Raising a lower bound one operator at a time: 4 electrons in 4 orbitals of the triplet [CH]=C([O])O with its C1–C2 bond stretched to 2.50 Å

The triplet C₂H₂O₂ (SMILES [CH]=C([O])O, with its heavy atoms numbered from the left), with its C1–C2 bond stretched from 1.41 to 2.50 Å. It lies in the xy plane. Bond lengths in Å: C2–O3 1.22. We keep 4 electrons in 4 localized ROHF/6-31G* orbitals of the triplet, and freeze the other 26. Filled in the mean field: 1 = sp(C1). Half filled: 2 = sp(C2) − p(O3), 3 = pz(C1). Empty: 4 = p(C1).

Let a_p and b_p remove an up and a down electron from orbital p, and E_pq = a_p†a_q + b_p†b_q. Then H = Σ h_pq E_pq + ½ Σ (pq|rs) (E_pq E_rs − δ_qr E_ps) is defined by these rounded integrals, with h_pq = h_qp and (pq|rs) = (qp|rs) = (rs|pq). Any others are set to zero. That can drop small repulsion integrals, apart from their mean field, which we add to h. With that and the rounding, this H is only a model of the active space. Energies are in millihartree.
h11 = −1946, h22 = −1209, h33 = −1629, h44 = −1622, h12 = 81, h14 = 71, h24 = 137
(11|11) = 608, (11|22) = 294, (11|33) = 524, (11|44) = 533, (22|22) = 500, (22|33) = 251, (22|44) = 288, (33|33) = 573, (33|44) = 519, (44|44) = 586
(12|12) = 38, (13|13) = 87, (14|14) = 85, (23|23) = 6, (24|24) = 39, (34|34) = 29
(11|12) = −70, (11|14) = −25, (11|24) = −53, (22|12) = 53, (22|14) = −13, (22|24) = 69, (33|12) = −64, (33|14) = −19, (33|24) = −57, (44|12) = −54, (44|14) = −26, (44|24) = −60
(12|14) = −21, (12|24) = 32, (13|23) = −18, (13|34) = −5, (14|24) = −14, (23|34) = −5

E₀ is the lowest energy of this finite-basis H for 4 electrons with total spin 1. ⟨H⟩ is linear in the moments γ_pq = ⟨E_pq⟩ and Γ(pq|rs) = ⟨E_pq E_rs⟩ − δ_qr γ_ps, the spin-free one- and two-electron reduced density matrices (RDMs). As H is real, we can take the state to be real, with γ_pq = γ_qp and Γ(pq|rs) = Γ(rs|pq) = Γ(qp|sr). Minimizing ⟨H⟩ over all values of the moments that meet a chosen set of necessary conditions is a semidefinite program, and gives a lower bound (the variational 2-RDM method, or bootstrap).

Our operators are the excitations E_pq, the triplet excitations M_pq = √6 b_p†a_q, the singlet pairs S_pq = b_q a_p + b_p a_q, the triplet pairs T_pq = √6 a_q a_p, the hole pairs S† and T†, and c_p = √2 a_p and c†. The square roots only clear fractions. Averaging a state over all directions of its spin leaves γ and Γ unchanged, so we always do so, for trial states too. Then γ and Γ determine the averages of our operators' products. Normal ordering gives
⟨E_pq†E_rs⟩ = δ_pr γ_qs + Γ(qp|rs)
⟨M_pq†M_rs⟩ = 3δ_pr γ_qs − Γ(qp|rs) − 2Γ(qs|rp)
⟨S_pq†S_rs⟩ = Γ(pr|qs) + Γ(ps|qr)
⟨T_pq†T_rs⟩ = Γ(pr|qs) − Γ(ps|qr)
For holes, add 2δ_pq w_rs + 2δ_rs w_pq − δ_ps w_rq − δ_rq w_ps to each Γ(pq|rs), where w = δ − γ.

The N-representability conditions that we impose are:
- Sum rules, two for the number of electrons and one for the total spin: Σ γ_pp = 4, Σ_r Γ(pq|rr) = 3γ_pq and Σ Γ(pq|qp) = −4.
- Box bounds: 0 ≤ γ_pp ≤ 2, 0 ≤ Γ(pp|qq) ≤ 4, and any other γ is within ±1 and Γ within ±2.
- ⟨A†A⟩ ≥ 0 for each single operator A above.
- The square O†O has ⟨O†O⟩ ≥ 0 for every real combination O of the operators in a chosen basis, so that their moment matrix ⟨A†B⟩ is positive semidefinite. It has a block for each type of operator, and the constant 1 counts as type E. Complete blocks give the P (S, T), Q (S†, T†) and G (E, M) conditions.

This H is small enough to diagonalize, so we do that first. To make a trial state, we take the main kets of the exact lowest state, and optimize and round their amplitudes. This trial state, which we don't normalize, gives an upper bound. In its kets, pq creates the singlet pair a_p†b_q† + a_q†b_p†, pp creates a_p†b_p†, and a lone p creates a_p†.
ψ = 50|11 2 3⟩ + 16|12 3 4⟩ + 8|11 3 4⟩ − 8|22 1 3⟩ − 7|44 2 3⟩ − 6|14 2 3⟩ + 5|13 2 4⟩
Its energy is U ≈ −4391.543, and its correlation energy, counted from its first ket, is 26. The orbitals hold 1.83, 1.00, 1.00 and 0.17 electrons. By the gap we mean U minus the lower bound, and by a gain or loss a rise or fall of the lower bound. We also solve with complete blocks beforehand, and use that bound and E₀ to judge our progress and decide when to stop.

We start with the operators that act only within orbitals {1, 4} or {2, 3}:
Complete blocks: c, c†
Block E: 1, E11, E14, E22, E23, E32, E33, E41, E44
Block M: M11, M14, M22, M23, M32, M33, M41, M44
Block S: all but S12, S13, S24 and S34
Block S†: all but S12†, S13†, S24† and S34†
Block T: T14, T23
Block T†: T14†, T23†
The bound is then −6047.

At each step we look for single operators or small groups that would rule out the current minimizer, and shortlist them, mainly by cheap estimates that use ψ. We try each candidate by solving again, and keep the one that raises the bound most per operator. Those that we show or work through are picked afterwards: the winner, and a sample that favours large gains and violations. Choices are made before rounding, and ties or very near ties are broken arbitrarily. Gains, losses and computed bounds follow from the rounded gaps, so a very small gain or loss shows as zero. Moments, matrix entries, weights and other diagnostics are each rounded from unrounded values, so they can disagree in the last digits, or show as zero when small. Numbers are computed in floating point unless they are called proved. Proved bounds are rounded outwards, and the windows between them come from the printed numbers, as do percentages. By the minimizer we mean the optimal moments, taken near their analytic centre if they aren't unique.

The dual solution is a certificate: it writes ⟨H⟩ as the bound plus nonnegative terms, such as weighted squares. A term's slack is its value in ψ, so the slacks add up to the gap and show where the bound, or ψ, falls short. In a tight certificate, an operator's square can therefore have a large weight only if the operator nearly annihilates ψ. A certificate's split into squares isn't unique, so squares that we quote in different places can come from different splits. In tables, O combines the new operators, and perhaps some already in the basis, so that its square has a negative average at the minimizer.

Step 1. The gap is 1655. We try 37 candidates, and show 6.
Slack in each block or other part of the certificate, leaving out any that rounds to zero: box bounds 1525, single operators 6, E 9, M 27, S 5, S† 9, c† 74.
The off-diagonal moments that lower the minimizer's energy most, relative to ψ, are Γ(22|24) = −2 (−0.06 in ψ; coefficient 138 in ⟨H⟩, counting every term with this moment), Γ(11|12) = 2 (0.19 in ψ; coefficient −140 in ⟨H⟩), Γ(24|33) = 2 (−0.19 in ψ; coefficient −114 in ⟨H⟩) and Γ(24|44) = 2 (0.00 in ψ; coefficient −120 in ⟨H⟩).
add | O | ⟨O†O⟩ | in ψ | gain
E12 | E12 − E14 | −5.0 | 0.22 | 779
M21 | M21 + 0.8 M14 − 0.8 M22 | −19 | 3.5 | 589
M24 | M24 − 0.7 M22 + 0.7 M44 | −17 | 2.5 | 374
S24 | S22 + S24 | −8.0 | 0.03 | 647
S12† | S12† + S22† | −11 | <0.1 | 731
T24 | T14 + 0.9 T24 | −2.2 | 0.48 | 19
We keep E12, which moves an electron from sp(C2) − p(O3) to sp(C1).

Step 2. The gap is 876. We try 31 candidates, and show 7.
Slack by part: box bounds 814, single operators 10, E 25, M 17, S 3, S† 5, c 2.
Terms with most slack, taking at most one from each block: 244(2 + Γ(22|24)) has 474.
Off the diagonal, the energy is lowered most by Γ(22|24) = −2 (−0.06 in ψ; coefficient 138 in ⟨H⟩), Γ(24|33) = 2 (−0.19 in ψ; coefficient −114 in ⟨H⟩) and Γ(24|44) = 2 (0.00 in ψ; coefficient −120 in ⟨H⟩).
The minimizer has Γ(13|32) = 2 (0.00 in ψ; coefficient −36 in ⟨H⟩), Γ(11|33) = 1.19, Γ(12|33) = −0.17, Γ(13|31) = −0.88, Γ(22|33) = 0.94 and Γ(23|32) = −0.32. For O = S13 − 0.9 S23,
⟨O†O⟩ = [Γ(11|33) + Γ(13|31)] + 0.81[Γ(22|33) + Γ(23|32)] − 1.8[Γ(12|33) + Γ(13|32)] = 0.31 + 0.50 − 3.29 = −2.48, against 0.65 in ψ.
Adding S13 would constrain Γ(13|32), whose box-bound term has slack 72. It gains 43.
Other candidates:
add | O | ⟨O†O⟩ | in ψ | gain
E24 | E24 − 0.8 E14 − 0.6 E41 | −5.5 | 0.63 | 616
M24 | M24 − 0.9 M22 | −12 | 3.2 | 282
M42 | M42 + 0.8 M14 − 0.7 M22 | −16 | 3.2 | 423
S12 | S44 − 0.9 S12 | −6.3 | 0.94 | 134
S24 | S24 + 0.7 S22 − 0.7 S33 | −11 | 0.1 | 475
T24 | T14 + 0.9 T24 | −2.2 | 0.48 | 21
We keep E24, which moves an electron from p(C1) to sp(C2) − p(O3).

Step 3. The gap is 259.8. We try 32 candidates, and show 9.
Slack by part: box bounds 182, single operators 3, E 23, M 20, S 7, S† 10, c 15.
Terms with most slack: 36(2 − Γ(13|23)) has 72; 36(2 − Γ(13|32)) has 72; 10(2 − Γ(23|43)) has 20.
Off the diagonal, the energy is lowered most by Γ(11|24) = 1.48 (−0.32 in ψ; coefficient −106 in ⟨H⟩), Γ(24|44) = 0.73 (0.00 in ψ; coefficient −120 in ⟨H⟩), Γ(24|33) = 0.56 (−0.19 in ψ; coefficient −114 in ⟨H⟩) and γ12 = −0.28 (0.19 in ψ; coefficient 162 in ⟨H⟩).
The minimizer has Γ(23|34) = 2 (0.19 in ψ; coefficient −10 in ⟨H⟩) and Γ(13|23) = 2 (0.00 in ψ; coefficient −36 in ⟨H⟩). For A = E32, B = E34, C = E13 and D = E43,
⟨A†A⟩ = γ22 + Γ(23|32) = 0.15
⟨A†B⟩ = γ24 + Γ(23|34) = 2.77, ⟨B†B⟩ = γ44 + Γ(34|43) = 0.33
⟨A†C⟩ = Γ(13|23) = 2, ⟨B†C⟩ = Γ(13|43) = −0.08, ⟨C†C⟩ = γ33 + Γ(13|31) = 0
⟨A†D⟩ = Γ(23|43) = 2, ⟨B†D⟩ = Γ(34|34) = 0.02, ⟨C†D⟩ = Γ(13|34) = −0.32, ⟨D†D⟩ = γ33 + Γ(34|43) = 0.24
So O = A − 0.7B − 0.6C − 0.5D has ⟨O†O⟩ = −8.2, against 0.40 in ψ.
Adding E13, E34 and E43 would constrain Γ(13|23), Γ(13|32), Γ(23|43) and Γ(23|34), whose box-bound terms have slack 72 + 72 + 20 + 18 = 182. They gain 191.6, and separately they gain 140.1, 43.8 and 36.8.
Other candidates:
add | O | ⟨O†O⟩ | in ψ | gain
E13 | E13 − E32 | −3.9 | 0.18 | 140.1
E42 | E42 − E44 + 0.6 E22 | −2.3 | 1.7 | 43.4
M13 | M13 + 0.9 M32 | −8.6 | 1.8 | 66.6
M43 | M32 + M43 | −8.5 | 4.6 | 29.1
S12 | S33 − 0.9 S12 | −6.5 | 0.81 | 82.4
S12† | S12† − 0.9 S33† | −6.1 | 0.16 | 77.4
S34† | S23† − S34† | −2.8 | 0.64 | 13.4
T12 | T12 − 0.8 T14 | −1.3 | 3.6 | 3.7
We keep E13, which moves an electron from pz(C1) to sp(C1).

Step 4. The gap is 119.7. We try 22 candidates, and show 8.
Slack by part: box bounds 38, single operators 2, E 26, M 20, S 6, S† 14, c 14.
Terms with most slack: the square of M22 − 0.97 M14 + 0.4 M11 + 0.26 M44 + … with weight 14 has 20; 10(2 − Γ(23|43)) has 20.
The minimizer has Γ(11|24) = 1.33 (−0.32 in ψ; coefficient −106 in ⟨H⟩) and Γ(11|44) = 1.31 (0.16 in ψ). For A = M22, B = M14, C = M21 and D = M41,
⟨A†A⟩ = 3γ22 − 3Γ(22|22) = 1.86
⟨A†B⟩ = −2Γ(12|24) − Γ(14|22) = 1.20, ⟨B†B⟩ = 3γ44 − 2Γ(11|44) − Γ(14|41) = 0.96
⟨A†C⟩ = 3γ12 − 3Γ(12|22) = 0.74, ⟨B†C⟩ = −3Γ(12|14) = −0.53, ⟨C†C⟩ = 3γ11 − 2Γ(11|22) − Γ(12|21) = 3.19
⟨A†D⟩ = −2Γ(12|24) − Γ(14|22) = 1.20, ⟨B†D⟩ = −3Γ(14|14) = 0.39, ⟨C†D⟩ = −2Γ(11|24) − Γ(12|41) = −1.95, ⟨D†D⟩ = 3γ11 − 2Γ(11|44) − Γ(14|41) = 2.83
So O = A − 0.9B − 0.7C − 0.7D has ⟨O†O⟩ = −1.4, against 5.6 in ψ.
Adding M21 gains 5.7.
Other candidates:
add | O | ⟨O†O⟩ | in ψ | gain
E34 | E32 − E34 | −5.1 | 0.19 | 48.2
E43 | E32 − E43 | −3.7 | 1.0 | 38.4
M24 | M24 + 0.9 M33 | −5.6 | 2.3 | 37.4
M34 | M23 + M34 | −8.1 | 2.2 | 14.9
M43 | M32 + M43 | −8.7 | 4.6 | 31.8
S24 | S33 − 0.9 S24 | −6.4 | 0.14 | 39.2
S24† | S24† − S33† | −5.8 | 1.0 | 38.6
We keep E34, which moves an electron from p(C1) to pz(C1).

If a square averages to −v at the minimizer, forcing it up to zero should raise the bound by about kv²/2, where k is its stiffness. A new operator often gains more than that, since it allows other squares too. One extra solve gives the stiffness of every square: 1/k = gᵀ(∇²Φ)⁻¹g, where g is the gradient of that average with respect to the independent moments, and Φ = −μ Σ log det is the interior-point solver's barrier, summed over the blocks and scalar inequalities, at the central path's point with μ = gap/200. These estimates can be a poor guide, so we leave them out at steps where box bounds account for much of the gap, and out of a step's table, or its set of worked examples, if that has an estimate far above the gap.

Step 5. The gap is 71.5. We try 18 candidates, and show 10.
Terms with most slack: the square of M14 − 0.99 M22 − 0.41 M11 − 0.26 M44 + … with weight 13 has 19; the square of E22 + 0.97 E12 − 0.63 E14 − 0.64 + … with weight 64 has 18.
(a) The minimizer has Γ(23|34) = −0.73 (0.19 in ψ; coefficient −10 in ⟨H⟩), Γ(24|33) = 0.72 (−0.19 in ψ; coefficient −114 in ⟨H⟩), Γ(22|33) = 0.51, Γ(23|32) = −0.51, Γ(33|44) = 0.70 and Γ(34|43) = −0.70. For O = T23 + 0.9 T34,
⟨O†O⟩ = [Γ(22|33) − Γ(23|32)] + 0.81[Γ(33|44) − Γ(34|43)] + 1.8[Γ(23|34) − Γ(24|33)] = 1.02 + 1.13 − 2.61 = −0.46, against 2.8 in ψ.
Adding T34 would give the enlarged matrix the lowest eigenvalue −0.26, whose eigenvector's square has stiffness 9.1, which suggests a gain of 0.3. It gains 0.3.
(b) The minimizer has Γ(24|44) = 0.78 (0.00 in ψ; coefficient −120 in ⟨H⟩), Γ(22|44) = 0.70, Γ(24|42) = 0.11 and Γ(44|44) = 0.07. For O = S44 − 0.8 S24,
⟨O†O⟩ = 2Γ(44|44) + 0.64[Γ(22|44) + Γ(24|42)] − 3.2Γ(24|44) = 0.14 + 0.52 − 2.50 = −1.84, against 0.18 in ψ.
Adding S24 would give eigenvalue −1.5 and stiffness 13, so we expect 15. It gains 12.7.
(c) The minimizer has γ24 = 0.77 (−0.19 in ψ; coefficient 274 in ⟨H⟩), γ22 = 0.73, γ44 = 0.93, Γ(22|22) = 0.11 and Γ(22|24) = −0.54. For O = E42 − E44 + 0.7 E22,
⟨O†O⟩ = [γ22 + Γ(24|42)] + [γ44 + Γ(44|44)] + 0.49[γ22 + Γ(22|22)] − 2[γ24 + Γ(24|44)] + 1.4Γ(22|24) − 1.4Γ(22|44) = 0.84 + 1.00 + 0.41 − 3.10 − 0.76 − 0.98 = −2.59, against 1.8 in ψ.
Adding E42 would give eigenvalue −1.4 and stiffness 21, so we expect 21. It gains 33.0.
Gains from other candidates: E31 → 4.7; E43 → 3.3; M21 → 4.4; M24 → 11.5; M42 → 8.5; S12 → 7.7; S24† → 11.1.
We keep E42, which moves an electron from sp(C2) − p(O3) to p(C1). The new certificate has E42 in the square of E22 + 0.78 E12 + 0.22 E42 − 0.96 + …, with weight 111, and its cross terms with E42 supply 49 of the coefficient 138 of Γ(22|24) in ⟨H⟩.

Step 6. The gap is 38.5. We try 19 candidates.
Slack by part: single operators 1.3, E 21.8, M 8.0, S 3.7, S† 3.7.
Terms with most slack: the square of E22 + 0.77 E12 + 0.53 E24 − 0.78 + … with weight 122 has 10; the square of M11 − M14 + 0.95 M22 − 0.37 M33 + … with weight 6.3 has 8.
As a check, we then solve for each operator not yet in block E, with these gains: E21 → 17.6; E31 → 3.4; E43 → 2.4.
And for each not yet in block M: M12 → 3.6; M13 → 0.0; M21 → 6.2; M24 → 2.0; M31 → 0.0; M34 → 0.0; M42 → 0.1; M43 → 0.0.
And for each not yet in block S: S12 → 4.1; S13 → 0.0; S24 → 2.3; S34 → 1.4.
And for each not yet in block S†: S12† → 9.7; S13† → 0.4; S24† → 12.6; S34† → 1.9.
The best of these is also the best of our candidates. We keep E21, which moves an electron from sp(C1) to sp(C2) − p(O3).

Step 7. The gap is 20.94. We try 16 candidates, and show 8.
Terms with most slack: the square of E24 − 0.87 E12 + 0.87 E22 − 0.96 + … with weight 14 has 5; the square of M14 − 0.78 M11 − 0.61 M22 + 0.4 M33 + … with weight 6.6 has 3.5; the square of S33 + 0.29 S44 + 0.15 S11 − 0.09 S14 + … with weight 33 has 1.5.
The minimizer has Γ(13|13) = −0.17 (0.00 in ψ; coefficient 87 in ⟨H⟩), γ33 = 0.88 (1.00 in ψ), Γ(13|23) = 0.048 (0.00 in ψ; coefficient −36 in ⟨H⟩), γ11 = 1.71, γ12 = 0.29, γ22 = 1.01, Γ(13|31) = −0.86, Γ(13|32) = 0.02 and Γ(23|32) = −0.84. For O = E13 − 0.7 E32 + 0.4 E31,
⟨O†O⟩ = [γ33 + Γ(13|31)] + 0.49[γ22 + Γ(23|32)] + 0.16[γ11 + Γ(13|31)] − 1.4Γ(13|23) + 0.8Γ(13|13) − 0.56[γ12 + Γ(13|32)] = 0.020 + 0.083 + 0.136 − 0.067 − 0.136 − 0.174 = −0.138, against 0.13 in ψ.
Adding E31 would give eigenvalue −0.084 and stiffness 330, so we expect 1.2. It gains 2.31.
Other candidates:
add | lowest eigenvector of the enlarged matrix | eigenvalue −v | eigenvector's square in ψ | k | kv²/2 | gain
M12 | 0.6 M11 + 0.6 M12 + 0.3 M22 − 0.3 M14 + … | −0.26 | 0.21 | 21 | 0.71 | 0.85
M12, M21 | 0.8 M11 + 0.4 M12 + 0.4 M21 + 0.1 M22 + … | −0.51 | 0.27 | 14 | 1.8 | 1.86
M21 | 0.9 M11 + 0.4 M21 − 0.1 M41 − 0.08 M44 + … | −0.33 | 0.38 | 26 | 1.4 | 1.51
M42 | 0.6 M14 − 0.6 M11 − 0.4 M22 + 0.2 M42 + … | −0.017 | 0.32 | 210 | 0.03 | 0.05
S12 | 0.6 S14 − 0.5 S33 + 0.4 S12 − 0.4 S44 + … | −0.14 | 0.12 | 120 | 1.2 | 1.51
S13 | 0.9 S23 − 0.4 S13 | −0.12 | 0.13 | 150 | 1.1 | 1.25
S24† | 0.6 S14† − 0.5 S11† + 0.4 S24† − 0.4 S22† + … | −0.17 | 0.081 | 120 | 1.7 | 3.74
We keep S24†, which puts a singlet pair into sp(C2) − p(O3) and p(C1). To see why S14† and S24† go together, note that S14†|22 1 3⟩ = S24†|11 2 3⟩. These kets have amplitudes −8 and 50 in ψ, so they cancel in S14† + 0.16 S24†. Its square averages to 0.0058 in ψ, against 0.022 for S14† alone. The new certificate has S24† in the square of S14† − 0.44 S11† − 0.25 S22† + 0.22 S24† + …, with weight 42, and its cross terms with S24† supply −17 of the coefficient −42 of Γ(12|14) in ⟨H⟩.

Step 8. The gap is 17.20. We try 15 candidates, and show 6.
Slack by part: single operators 2.1, E 8.5, M 2.8, S 2.5, S† 1.3.
add | eigenvector | −v | in ψ | k | kv²/2 | gain
E43 | 0.8 E23 − 0.5 E43 + 0.2 E34 − 0.1 E32 + … | −0.25 | 0.18 | 70 | 2.2 | 2.12
M12, M21 | 0.8 M11 + 0.5 M12 + 0.3 M21 + 0.2 M22 + … | −0.48 | 0.27 | 14 | 1.6 | 1.73
M21 | 0.9 M11 + 0.4 M21 − 0.2 M14 + 0.2 M22 + … | −0.28 | 0.35 | 28 | 1.1 | 1.49
M24 | 0.7 M14 + 0.5 M24 + 0.3 M33 − 0.3 M22 + … | −0.12 | 0.27 | 28 | 0.20 | 0.38
S34 | 0.7 S23 − 0.7 S34 | −0.28 | 0.095 | 40 | 1.6 | 1.72
S12† | 0.7 S12† − 0.6 S11† − 0.3 S33† + 0.2 S24† + … | −0.28 | 0.009 | 63 | 2.5 | 3.54
We keep S12†, which puts a singlet pair into sp(C1) and sp(C2) − p(O3). Note that S12†|12 3 4⟩ = −2 S24†|11 2 3⟩ and S12†|14 2 3⟩ = −S24†|11 2 3⟩. In ψ, |12 3 4⟩, |14 2 3⟩ and |11 2 3⟩ have amplitudes 16, −6 and 50, so they cancel in S12† + 0.52 S24†. Its square averages to 0.021 in ψ, against 0.16 for S12† alone. The new certificate has S12† in the square of S12† + 0.38 S24† − 0.33 S11† − 0.32 S14† + …, with weight 22, and its cross terms with S12† supply −29 of the coefficient −140 of Γ(11|12) in ⟨H⟩.

Step 9. The gap is 13.66. We try 14 candidates, and show 9.
(a) The minimizer has Γ(22|24) = −0.181 (−0.06 in ψ; coefficient 138 in ⟨H⟩), Γ(22|22) = 0.097, Γ(22|44) = 0.31 and Γ(24|42) = 0.09. For O = S22 + 0.8 S24,
⟨O†O⟩ = 2Γ(22|22) + 0.64[Γ(22|44) + Γ(24|42)] + 3.2Γ(22|24) = 0.194 + 0.256 − 0.579 = −0.129, against 0.011 in ψ.
Adding S24 would give eigenvalue −0.14 and stiffness 130, so we expect 1.3. It gains 1.32.
(b) The minimizer has Γ(23|34) = 0.41 (0.19 in ψ; coefficient −10 in ⟨H⟩), γ33 = 0.88 (1.00 in ψ), Γ(23|32) = −0.82 and Γ(34|43) = −0.32. For O = E23 − 0.6 E43,
⟨O†O⟩ = [γ33 + Γ(23|32)] + 0.36[γ33 + Γ(34|43)] − 1.2Γ(23|34) = 0.06 + 0.20 − 0.49 = −0.23, against 0.25 in ψ.
Adding E43 would give eigenvalue −0.19 and stiffness 71, so we expect 1.3. It gains 1.55.
(c) The minimizer has Γ(23|34) = 0.41 (0.19 in ψ; coefficient −10 in ⟨H⟩) and Γ(22|33) = 0.82 (1.00 in ψ). For A = S23† and B = S34†,
⟨A†A⟩ = 2 − γ22 − γ33 + Γ(22|33) + Γ(23|32) = 0.15
⟨A†B⟩ = −γ24 + Γ(23|34) + Γ(24|33) = 0.53, ⟨B†B⟩ = 2 − γ33 − γ44 + Γ(33|44) + Γ(34|43) = 0.74
So O = A − 0.6B has ⟨O†O⟩ = −0.22, against 0.25 in ψ.
Adding S34† would give eigenvalue −0.17 and stiffness 44, so we expect 0.64. It gains 0.68.
Gains from other candidates: E31 → 1.51; M12 → 0.55; M21 and M24 → 1.32; M24 → 0.38; S34 → 1.23; T12† and T24† → 0.34.
We keep E43, which moves an electron from pz(C1) to p(C1).

Step 10. The gap is 12.11. We try 14 candidates, and show 9.
Slack by part: single operators 1.6, E 6.2, M 2.2, S 0.4, S† 1.7.
Terms with most slack: the square of E13 − 0.75 E23 + 0.17 E43 − 0.12 E32 + … with weight 27 has 2.4; the square of M14 − 0.42 M22 − 0.41 M11 + 0.23 M33 + … with weight 16 has 2.2; the square of S11† − 0.88 S14† + 0.51 S33† + 0.28 S44† + … with weight 32 has 1.3.
(a) The minimizer has Γ(22|24) = −0.159 (−0.06 in ψ; coefficient 138 in ⟨H⟩), Γ(22|22) = 0.07, Γ(22|44) = 0.26 and Γ(24|42) = 0.08. For O = S22 + 0.7 S24,
⟨O†O⟩ = 2Γ(22|22) + 0.49[Γ(22|44) + Γ(24|42)] + 2.8Γ(22|24) = 0.140 + 0.167 − 0.445 = −0.138, against 0.008 in ψ.
Adding S24 would give eigenvalue −0.16 and stiffness 110, so we expect 1.4. It gains 1.71.
(b) The minimizer has γ44 = 0.33 (0.17 in ψ) and Γ(11|24) = −0.52 (−0.32 in ψ; coefficient −106 in ⟨H⟩). For A = T14†, B = T12† and C = T24†,
⟨A†A⟩ = 6 − 3γ11 − 3γ44 + Γ(11|44) − Γ(14|41) = 0.30
⟨A†B⟩ = −3γ24 + Γ(11|24) − Γ(12|41) = 0.008, ⟨B†B⟩ = 6 − 3γ11 − 3γ22 + Γ(11|22) − Γ(12|21) = 0.19
⟨A†C⟩ = −3γ12 + Γ(12|44) − Γ(14|42) = −0.77, ⟨B†C⟩ = 3γ14 + Γ(12|24) − Γ(14|22) = −0.41, ⟨C†C⟩ = 6 − 3γ22 − 3γ44 + Γ(22|44) − Γ(24|42) = 2.30
So O = A + 0.8B + 0.5C has ⟨O†O⟩ = −0.089, against 0.27 in ψ.
Adding T12† and T24† would give eigenvalue −0.046 and stiffness 79, so we expect 0.08. They gain 0.09, though neither helps alone.
Gains from other candidates: E31 → 0.66; M12 → 0.27; M21 → 0.50; M21 and M24 → 0.95; S12 → 0.59; S13† → 0.05; S13† and S34† → 0.67.
We keep S24, which takes a singlet pair from sp(C2) − p(O3) and p(C1). The new certificate has S24 in the square of S22 + 0.8 S24 − 0.19 S14 − 0.11 S44 + …, with weight 31, and its cross terms with S24 supply 101 of the coefficient 138 of Γ(22|24) in ⟨H⟩.

Step 11. The gap is 10.40. We try 14 candidates.
As a check, we then solve for each operator not yet in block E, with these gains: E31 → 0.49.
And for each not yet in block M: M12 → 0.09; M13 → 0.00; M21 → 0.28; M24 → 0.04; M31 → 0.00; M34 → 0.00; M42 → 0.01; M43 → 0.00.
And for each not yet in block S: S12 → 0.51; S13 → 0.01; S34 → 0.02.
And for each not yet in block S†: S13† → 1.05; S34† → 0.00.
The best of these is also the best of our candidates. We keep S13†, which puts a singlet pair into sp(C1) and pz(C1).

Step 12. The gap is 9.35. We try 10 candidates, and show 7.
add | eigenvector | −v | in ψ | k | kv²/2 | gain
E31 | E13 − 0.2 E32 − 0.1 E23 + 0.1 E31 + … | −0.0073 | 0.030 | 3300 | 0.09 | 0.14
M21 | 0.8 M14 − 0.5 M11 − 0.3 M22 − 0.1 M21 + … | −0.027 | 0.080 | 540 | 0.20 | 0.36
M21, M24 | 0.7 M14 + 0.5 M24 − 0.4 M11 − 0.2 M21 + … | −0.053 | 0.067 | 380 | 0.53 | 0.67
M24 | 0.9 M14 − 0.3 M22 − 0.2 M11 + 0.2 M24 + … | −0.0027 | 0.060 | 970 | <0.01 | 0.01
S12 | 0.8 S44 − 0.3 S24 + 0.3 S33 − 0.3 S12 + … | −0.024 | 0.011 | 290 | 0.08 | 0.19
S34 | 0.9 S34 − 0.4 S23 | −0.024 | 0.041 | 160 | 0.05 | 0.08
T12†, T24† | 0.8 T12† + 0.6 T14† + 0.3 T24† | −0.015 | 0.084 | 140 | 0.02 | 0.02
We keep M21, which moves an electron from sp(C1) to sp(C2) − p(O3) and flips its spin.

With 12 operators added, the bound is −4400.53 and the gap is 8.99. We stop here, because little is left to gain in this way.

To judge what completing one block would gain, we can add up kv²/2 over the negative eigenvectors that it would have at the last minimizer:
block | lowest eigenvalue | Σ kv²/2 | gain
E | −0.0053 | 0.06 | 0.10
M | −0.041 | 0.27 | 0.41
S | −0.040 | 0.17 | 0.49
S† | −0.00041 | <0.01 | 0.00
T | 0.070 | 0 | 0.00
T† | 0.026 | 0 | 0.00
Completing every block, which gives all of P, Q and G, would leave a gap of 8.05. Adding the T1 and T2 conditions as well, ⟨O†O + OO†⟩ ≥ 0 for every cubic O, would leave 0.274.

A cheaper search takes the candidate with the highest score per operator at each step, without trying the others. Let −v be the lowest eigenvalue that the candidate's block would have at the minimizer, and s the average in ψ of that eigenvector's square. To offset the factors √6, we divide the violations in blocks M, T and T† by 3 before comparing them. From the same start, each score picks up to 12 operators, and stops sooner if it finds no candidate that fits. These are its picks, and the gap after each:
By the violation v: S12† → 924; S24 → 324; S13† → 179.8; S34 → 139.8; E24 → 45.0; S24† → 18.94; E21 → 13.75; S12 → 12.07; S13 → 10.35; E13 → 9.88; E12 → 9.28; E42 → 8.93.
By the relative violation v/(v + s): S34 → 1622; S12† → 884; S13† → 803; S24 → 139.8; E12 → 43.2; S24† → 15.33; S12 → 14.40; E42 → 12.80; E24 → 10.66; E21 → 9.88; S13 → 8.95; M42 → 8.67.
By their product v²/(v + s): S12† → 924; S24 → 324; S13† → 179.8; S34 → 139.8; E24 → 45.0; S24† → 18.94; E21 → 13.75; S12 → 12.07; E12 → 10.38; S13 → 9.28; E42 → 8.95; M42 → 8.67.
The search above left 8.99 after 12 operators.

The sum-of-squares certificate for the conditions that we chose, rounded to rational numbers and verified in exact arithmetic, proves E₀ ≥ −4400.54. These are some of its main squares:
weight | operator | slack
114 | E22 + 0.53 E24 + 0.37 E12 − 1.01 + … | 0.7
45 | S11† + 0.44 S33† − 0.25 S12† + 0.23 S44† + … | 0.9
37 | S12† + 0.79 S22† + 0.21 S24† − 0.09 S33† + … | 0.2
35 | E14 − 0.44 E12 − 0.25 E44 + 0.46 + … | 0.3
34 | S22 + 0.75 S24 − 0.34 S14 + 0.22 S44 + … | 0.4
19 | M14 − 0.4 M11 − 0.37 M22 − 0.18 M44 + … | 1.6
Note that S11†|44 2 3⟩ = S44†|11 2 3⟩. These kets have amplitudes −7 and 50 in ψ, so they cancel in S11† + 0.14 S44†. Its square averages to 0.0017 in ψ, against 0.065 for S11† alone.
Note that S22†|11 3 4⟩ = −S12†|12 3 4⟩. These kets have amplitudes 8 and 16 in ψ, so they cancel in S22† + 0.5 S12†. Its square averages to 0.014 in ψ, against 0.085 for S22† alone.
Note that M14|12 3 4⟩ = M22|11 2 3⟩. These kets have amplitudes 16 and 50 in ψ, so they cancel in M14 − 0.32 M22. Its square averages to 0.10 in ψ, against 0.32 for M14 alone.

With the trial state, we have proved −4400.54 ≤ E₀ ≤ −4391.54, a window of 9.00, or 35% of ψ's correlation energy. Our earlier diagonalization gave E₀ ≈ −4391.74, so the lower bound is off by 8.80 and the upper by 0.20.